Closing an energy window from both sides: 4 electrons in 5 orbitals of Mg₃ as a chain with spacing 3.20 Å and an angle of 160°

Mg₃, as a chain with spacing 3.20 Å and an angle of 160°. We keep 4 electrons in 5 localized RHF/def2-SVP orbitals, and freeze the other 32. Filled in the mean field: 1 = σ(Mg1–Mg2–Mg3), 2 = σ(Mg2–Mg3). Empty: 3 = p(Mg3), 4 = p(Mg2), 5 = σ*(Mg2–Mg3).

H = Σ h_pq E_pq + ½ Σ (pq|rs)(E_pq E_rs − δ_qr E_ps), where E_pq = a_p†a_q + b_p†b_q, and a and b annihilate up and down electrons. Our bounds are for this finite model, defined by these rounded integrals, with h_pq = h_qp, (pq|rs) = (qp|rs) = (rs|pq) and all others zero. All energies are in millihartree.
h11 = −862, h22 = −837, h33 = −666, h44 = −675, h55 = −638, h12 = −74, h15 = 8, h25 = 72, h34 = −34
(11|11) = 274, (11|22) = 162, (11|33) = 147, (11|44) = 256, (11|55) = 166, (22|22) = 270, (22|33) = 253, (22|44) = 148, (22|55) = 254, (33|33) = 261, (33|44) = 140, (33|55) = 231, (44|44) = 266, (44|55) = 152, (55|55) = 259
(12|12) = 10, (13|13) = 2, (14|14) = 53, (15|15) = 17, (23|23) = 55, (24|24) = 2, (25|25) = 51, (34|34) = 2, (35|35) = 14, (45|45) = 5
(11|12) = 10, (11|15) = 29, (11|25) = −33, (22|12) = 15, (22|15) = −26, (22|25) = −9, (22|34) = −1, (33|12) = 12, (33|15) = −24, (33|25) = −8, (44|12) = 7, (44|15) = 30, (44|25) = −28, (55|12) = 14, (55|15) = −24, (55|25) = −1, (55|34) = −1
(12|15) = −4, (12|25) = −16, (12|34) = 3, (13|14) = 1, (13|23) = 1, (13|24) = 1, (13|35) = −4, (13|45) = −1, (14|23) = 12, (14|24) = −1, (14|35) = −6, (14|45) = 14, (15|25) = −2, (15|34) = −1, (23|35) = −5, (23|45) = −2, (24|35) = −2, (24|45) = −1, (25|34) = −4, (35|45) = −1

We want a narrow window on the energy E of the lowest singlet. Is the lower bound or the trial state more at fault? The variational 2-RDM (two-electron reduced density matrix) lower bound, or bootstrap, is a semidefinite program. Its unknowns are the one- and two-body moments (expectation values), and it minimizes ⟨H⟩ under conditions that the true state meets. The moments that it finds, the minimizer, need not be those of any state. They can be taken real, and averaged over spin rotations and the changes of orbitals' signs that leave H unchanged. We start with the sum rules ⟨N⟩ = 4, ⟨E_pq N⟩ = 4⟨E_pq⟩ and ⟨S²⟩ = 0, and with ⟨O†O⟩ ≥ 0 for every O that removes two electrons (the P condition), adds two (Q) or moves one (G). At each step we try further conditions, going on to larger ones, up to a limit, if none gains much. We shortlist them by their results, and from that list keep the cheapest that gains at least two thirds as much as the best. We then try some larger trial states, and take the smallest that would gain more than that condition did. As if full CI were out of reach, we allow at most 42 coefficients.

For orbital 1, say, α1 = a1†a1, β1 = b1†b1, α1′ = 1 − α1, n1 = E11, m1 = 2 − n1, S1 is its spin, and z1, s1 and d1 project on zero, single and double occupation. A configuration lists the number of electrons in each orbital. The upper bound comes from a cheap configuration-interaction (CI) trial state, here CI in the configurations 22000, 20200 and 02020, at −2244.018. Its main configurations, with their weights rounded down, are 22000 94.7%, 20200 3.0%, 02020 2.2%. We start from the minimizer's likeliest configuration, and add others, now and later, in order of their gains in perturbation theory. Numbers are computed in floating point unless they are called proved. Proved bounds are rounded outwards. Unproved energies and gains can be off by 1 in their last digit, as we round them so that they add up. Working uses the printed numbers, an expectation value given without working uses the unrounded moments, and a 0 may be a small number rounded.

Step 1. P, Q and G give −2253.371, which leaves a gap of 9.353. We show a few of the moments, rounded, in units of 10⁻⁴. We mostly pick ones that differ a lot from the trial state's, or that a test below depends on.
moment | meaning | trial state | minimizer
m2 | holes in σ(Mg2–Mg3) | 608 | 1010
n5 | electrons in σ*(Mg2–Mg3) | 0 | 351
m1n4 | holes in σ(Mg1–Mg2–Mg3) times electrons in p(Mg2) | 899 | 1172
m1n5 | holes in σ(Mg1–Mg2–Mg3) times electrons in σ*(Mg2–Mg3) | 0 | 455
m2n5 | holes in σ(Mg2–Mg3) times electrons in σ*(Mg2–Mg3) | 0 | 673
E52² | a pair from σ(Mg2–Mg3) to σ*(Mg2–Mg3) | 0 | −2406
E41E32 | electrons from σ(Mg1–Mg2–Mg3) to p(Mg2) and from σ(Mg2–Mg3) to p(Mg3) | 0 | −876
Against the trial state, the minimizer changes the terms of H that move no electrons by +11.31. Among the others, it saves most on moving a pair from σ(Mg2–Mg3) to σ*(Mg2–Mg3) (−12.27).
With K = n3 + n4 + n5 electrons excited, ⟨K(K − 1)⟩/⟨K⟩ would be 1 for double excitations alone. It is 1.00 in the trial state and 1.51 in the minimizer, whose excitations come in larger bunches.

Erdahl's T1 condition is ⟨O†O + OO†⟩ ≥ 0 for any sum O of products of three annihilators. The three-body terms cancel. T2 is like T1, but for products of a creator followed by two annihilators. The negative eigenvalues of the whole T1 matrix, over spin orbitals, add up to −630 in those units, with most weight on products of the orbitals 115 (14%), 145 (12%), 235 (10%) and 225 (8%). Those of T2 add up to −4960, led by 5†34 (7%), 3†15 (6%), 4†15 (6%) and 4†25 (4%).

To find the numbered tests, we scan thousands of simple inequalities at the minimizer, and pick a few that it breaks, favouring short ones with a large estimated gain.

(1) This tests the amplitude for moving an electron from σ(Mg1–Mg2–Mg3) to σ*(Mg2–Mg3) with the T1 operators u = a1a4b5, v = a1b1a4 and w = a4a5b5, writing (u,v) for ⟨u†v + vu†⟩.
(u,u) = ⟨α1α4β5 + α1′α4′β5′⟩ = ⟨½ m1 − ¼ m1n4 − ¼ m1n5 + ¼ n4n5 + ⅓ S1·S4 − ⅓ S1·S5 − ⅓ S4·S5⟩ = ½(640) − ¼(1172) − ¼(455) + ¼(387) + ⅓(−8) − ⅓(1) − ⅓(−2) ≈ 7.7
(v,v) = ⟨α1β1α4 + α1′β1′α4′⟩ = ⟨½ n4 + z1 − ½ m1n4⟩ = ½(614) + 306 − ½(1172) = 27
(w,w) = ⟨α4α5β5 + α4′α5′β5′⟩ = ⟨1 − ½ n4 − n5 + d5 + ½ n4n5⟩ = 10000 − ½(614) − 351 + 175 + ½(387) = 9710.5
(u,v) = ⟨b5†b1α1′ − b5†b1α4⟩ = ⟨½ E51m1 − ⅓ E51n4 − ⅙ E41E54⟩ = ½(34) − ⅓(−64) − ⅙(−23) ≈ 42
(u,w) = ⟨a5†a1 − a5†a1α4 − a5†a1β5⟩ = ⟨½ E51 − ½ E51n5 − ⅙ E51n4 + ⅙ E41E54⟩ = ½(−9) − ½(−2) − ⅙(−64) + ⅙(−23) ≈ 3.3
(v,w) = ⟨a5†b5†b1a1⟩ = ⟨½ E51²⟩ = ½(−903) = −451.5
For O = 19u − 18v − w, (O,O) = 361(7.7) + 324(27) + 9710.5 − 684(42) − 38(3.3) + 36(−451.5) ≈ −23869, which is impossible. The trial state gives 9775.

Three sets in braces give the orbitals for each of O's three factors. Doublet or quartet limits O to that spin. We can ask that a few orbitals have a positive reduced density matrix, with only the electron numbers and spins that the other orbitals can complete. Its higher moments are new unknowns, shared with any other condition on those orbitals.
A condition's cost is its number of Lagrange multipliers: one for an equation or inequality, and r(r + 1)/2 for each spin block with r rows, which makes 1000 for P, Q and G. Its least eigenvalue is that of its matrix at the current minimizer, in the moments' units, with a row for each distinct product of operators. Its gain is the rise in the bound when we add it and solve again. A density matrix has a row for each allowed state. Higher moments are chosen to make the least eigenvalue as large as possible, even where kept conditions share them.
To search for good orbitals for a type of condition, we estimate the gains of many choices, solve with up to three of the most promising, and list the best. Other candidates may just take the orbitals of a numbered test. In all we solve with 10 conditions, and list 5.
condition | cost | least eigenvalue | gain
(1) with any coefficients | 6 | −36 | 0.392
T1 on {4}{1,5}{1,5} | 11 | −46 | 0.427
density matrix of {1,5} | 15 | −3.6 | 0.073
doublet T1 on {4}{1,2,5}{1,2,5} | 45 | −50 | 0.536
T2 on {1,5}†{1,4}{4,5} | 126 | −35 | 0.350
We keep (1) with any coefficients, and the gap falls to 8.961.

We can also lower the upper bound. The trial state has 3 coefficients, one for each spin-adapted configuration, and we try some with more.
trial state | coefficients | fall in energy
the same CI with 20002 and 11110 added | 6 | 6.063
the same CI with 20002, 11110, 00220 and 02002 added | 8 | 6.829
CI with a fixed number of electrons in each group of orbitals (2 in {1,4}, 2 in {2,3}, 0 in {5}) | 10 | 1.162
the same CI with 20002, 11110, 00220, 02002, 11020, 20110, 02110 and 11200 added | 12 | 7.496
We move to the same CI with 20002 and 11110 added, at −2250.081, and the gap falls to 2.898.

Step 2. The unit is now 10⁻⁵.
moment | meaning | trial state | minimizer
d5 | σ*(Mg2–Mg3) doubly occupied | 1301 | 1591
m1 | holes in σ(Mg1–Mg2–Mg3) | 4342 | 6408
n4 | electrons in p(Mg2) | 4342 | 6314
m1n4 | holes in σ(Mg1–Mg2–Mg3) times electrons in p(Mg2) | 8522 | 12014
E41² | a pair from σ(Mg1–Mg2–Mg3) to p(Mg2) | −28002 | −32713
⟨K(K − 1)⟩/⟨K⟩ is 1.22, against 1.00 in the trial state.

The negative eigenvalues of T1 add up to −3726, led by 225 (14%), 145 (14%), 144 (10%) and 235 (10%). Those of T2 add up to −24702, led by 5†34 (6%), 4†25 (6%), 2†14 (5%) and 5†14 (5%).

(2) The spin of p(Mg2) can couple to σ*(Mg2–Mg3) only while that holds one electron, and S4·S5 is −¾ in a singlet and ¼ in a triplet. So S4·S5 ≥ −¾ s5.
⟨¾ s5 + S4·S5⟩ = ¾(32) + (−45) = −21, which is impossible. The trial state gives 0.

(3) This tests the amplitude for moving a pair from p(Mg2) to σ*(Mg2–Mg3) with the T1 operators u = a1a4b4 and v = a1a5b5.
(u,u) = ⟨α1α4β4 + α1′α4′β4′⟩ = ⟨½ m1 + d4 − ½ m1n4⟩ = ½(6408) + 2842 − ½(12014) = 39
(v,v) = ⟨α1α5β5 + α1′α5′β5′⟩ = ⟨½ m1 + d5 − ½ m1n5⟩ = ½(6408) + 1591 − ½(2002) = 3794
(u,v) = ⟨a5†b5†b4a4⟩ = ⟨½ E54²⟩ = ½(1461) = 730.5
For O = 6u − v, (O,O) = 36(39) + 3794 − 12(730.5) = −3568, which is impossible. The trial state gives 3472. Mixing in 3568/7040 ≈ 51% of the trial state would repair it, so alone it can close at most that much of the gap.

Braces limit O to some orbitals.
We solve with 12 conditions, and list 8.
condition | cost | least eigenvalue | gain
(2) alone | 1 | – | 0.004
(3) alone | 1 | – | 0.036
T1 on {1}{4,5}{4,5} | 11 | −98 | 0.037
density matrix of {4,5} | 15 | −3.4 | 0.004
doublet T1 on {4}{1,2,5}{1,2,5} | 45 | −164 | 0.144
doublet T1 on {3,4}{1,2,5}{1,2,5} | 171 | −341 | 0.406
T1 on {1,2,4,5} | 220 | −261 | 0.344
T2 on {1,2,5}†{1,5}{2,5} | 276 | −257 | 0.209
We keep doublet T1 on {3,4}{1,2,5}{1,2,5}, and the gap falls to 2.492.

trial state | coefficients | fall in energy
CI with no singly occupied orbital (DOCI) | 10 | 0.349
the same CI with 00220, 02002, 00022, 11020, 11002, 02110, 20110 and 11200 added | 14 | 1.834
CISD (up to two electrons moved from 22000) | 28 | 1.127
multireference CISD (up to two electrons moved from 22000 or 20200) | 39 | 1.674
We move to the same CI with 00220, 02002, 00022, 11020, 11002, 02110, 20110 and 11200 added, at −2251.915, and the gap falls to 0.658.

Step 3. The unit is now 10⁻⁴.
moment | meaning | trial state | minimizer
m1n4 | holes in σ(Mg1–Mg2–Mg3) times electrons in p(Mg2) | 1071 | 1152
m1n5 | holes in σ(Mg1–Mg2–Mg3) times electrons in σ*(Mg2–Mg3) | 37 | 152
n4n5 | electrons in p(Mg2) times electrons in σ*(Mg2–Mg3) | 14 | 135
E51² | a pair from σ(Mg1–Mg2–Mg3) to σ*(Mg2–Mg3) | −394 | −639
E54² | a pair from p(Mg2) to σ*(Mg2–Mg3) | 74 | 109
Against the trial state, the minimizer changes the terms of H that move no electrons by +1.34. Among the others, it saves most on moving a pair from σ(Mg1–Mg2–Mg3) to σ*(Mg2–Mg3) (−0.42), then a pair from σ(Mg1–Mg2–Mg3) to p(Mg2) (−0.33), then two electrons from σ(Mg1–Mg2–Mg3) and σ(Mg2–Mg3) to p(Mg3) and p(Mg2) (−0.32).

The negative eigenvalues of T1 add up to −150, led by 144 (20%), 225 (19%), 125 (14%) and 134 (12%). Those of T2 add up to −1308, led by 4†25 (9%), 5†34 (8%), 3†15 (6%) and 5†14 (5%).

(4) This tests the amplitude for moving a pair from σ(Mg2–Mg3) to σ*(Mg2–Mg3) with the T1 operators u = a1a4b4, v = a1a5b5 and w = a1a2b2.
(u,u) = ⟨α1α4β4 + α1′α4′β4′⟩ = ⟨½ m1 + d4 − ½ m1n4⟩ = 2
(v,v) = ⟨α1α5β5 + α1′α5′β5′⟩ = ⟨½ m1 + d5 − ½ m1n5⟩ = 380
(w,w) = ⟨α1α2β2 + α1′α2′β2′⟩ = ⟨1 − ½ m1 − m2 + z2 + ½ m1m2⟩ = 9275
(u,v) = ⟨a5†b5†b4a4⟩ = ⟨½ E54²⟩ = 54
(u,w) = ⟨a4†b4†b2a2⟩ = ⟨½ E42²⟩ = 17
(v,w) = ⟨a5†b5†b2a2⟩ = ⟨½ E52²⟩ = −1162
For O = 20u − 5v − w, (O,O) = 400(2) + 25(380) + 9275 − 200(54) − 40(17) + 10(−1162) = −3525, which is impossible. The trial state gives 5232.

We solve with 10 conditions, and list 4.
condition | cost | least eigenvalue | gain
density matrix of {1,2,5} | 91 | −2.5 | 0.228
T1 on {1,2,4,5} | 220 | −22 | 0.171
density matrices of {1,2,5}, {1,4,5} and {2,4,5} | 273 | −2.9 | 0.239
T2 on {4,5}†{4,5}{1,2,3,4} | 570 | −16 | 0.096
We keep the density matrix of {1,2,5}, and the gap falls to 0.430.

trial state | coefficients | fall in energy
the same CI with 10021 and 00202 added | 16 | 0.093
the same CI with 10021, 00202, 12001 and 21001 added | 18 | 0.128
the same CI with 10021, 00202, 12001, 21001, 20020, 10111, 00112 and 01201 added | 23 | 0.159
CI with at most two singly occupied orbitals | 40 | −0.253
The condition gained more, so the trial state stays.

Step 4.
moment | meaning | trial state | minimizer
m1 | holes in σ(Mg1–Mg2–Mg3) | 561 | 599
n4 | electrons in p(Mg2) | 553 | 591
S2·S4 | spin correlation of σ(Mg2–Mg3) and p(Mg2) | −1 | −12
E32² | a pair from σ(Mg2–Mg3) to p(Mg3) | −3410 | −3452
E41² | a pair from σ(Mg1–Mg2–Mg3) to p(Mg2) | −3172 | −3227

The negative eigenvalues of T1 add up to −69, led by 144 (19%), 114 (14%), 124 (14%) and 134 (11%). Those of T2 add up to −474, led by 3†14 (7%), 2†14 (6%), 4†14 (4%) and 3†13 (4%).

We solve with 8 conditions, and list 5.
condition | cost | least eigenvalue | gain
density matrices of {1,2,3} and {1,2,4} | 182 | −0.19 | 0.010
density matrices of {1,2,5}, {1,4,5} and {2,4,5} | 273 | −0.28 | 0.011
T2 on {1,2,3} | 423 | 1.8 | 0.000
density matrix of {1,2,3,4} | 475 | −0.88 | 0.118
all of T1 | 875 | −10 | 0.112
The last addition has cut the gain of the density matrices of {1,2,5}, {1,4,5} and {2,4,5} from 0.239 to 0.011. We keep the density matrix of {1,2,3,4}, and the gap falls to 0.312.

trial state | coefficients | fall in energy
the same CI with 10021 and 00202 added | 16 | 0.093
the same CI with 10021, 00202, 12001 and 21001 added | 18 | 0.128
the same CI with 10021, 00202, 12001, 21001, 20020, 10111, 00112 and 01201 added | 23 | 0.159
We move to the same CI with 10021, 00202, 12001 and 21001 added, at −2252.043, and the gap falls to 0.184.

We stop here, as the gap is under 0.3.

T2′ extends T2 by letting each of its two squares add its own single annihilators, on any of the same orbitals, to O.
These four additions cost 743. Leaving out each addition in turn would lose 0.000, 0.123, 0.104 and 0.118. So (1) with any coefficients could now be dropped. For comparison, with the last trial state, P, Q and G would leave 0.258 with all of T1 at a cost of 875, or 0.051 with all of T2′ at a cost of 10455.

For the conditions that we kept, the Lagrange multipliers write H as a constant plus terms with nonnegative expectation values (a sum-of-squares certificate, too long to print). Rounding them and the trial state, checking in exact arithmetic and rounding the result outwards proves −2252.228 ≤ E ≤ −2252.042.
Evaluating the certificate in the trial state shows where the remaining gap is, rounded so as to add up: 0.022 in P, 0.022 in Q, 0.074 in G, 0.028 in doublet T1 on {3,4}{1,2,5}{1,2,5}, 0.025 in the density matrix of {1,2,5} and 0.013 in the density matrix of {1,2,3,4}. The other condition has under 0.001. Full CI, which is affordable here, gives −2252.085, so 0.042 of the gap is the trial state's own error.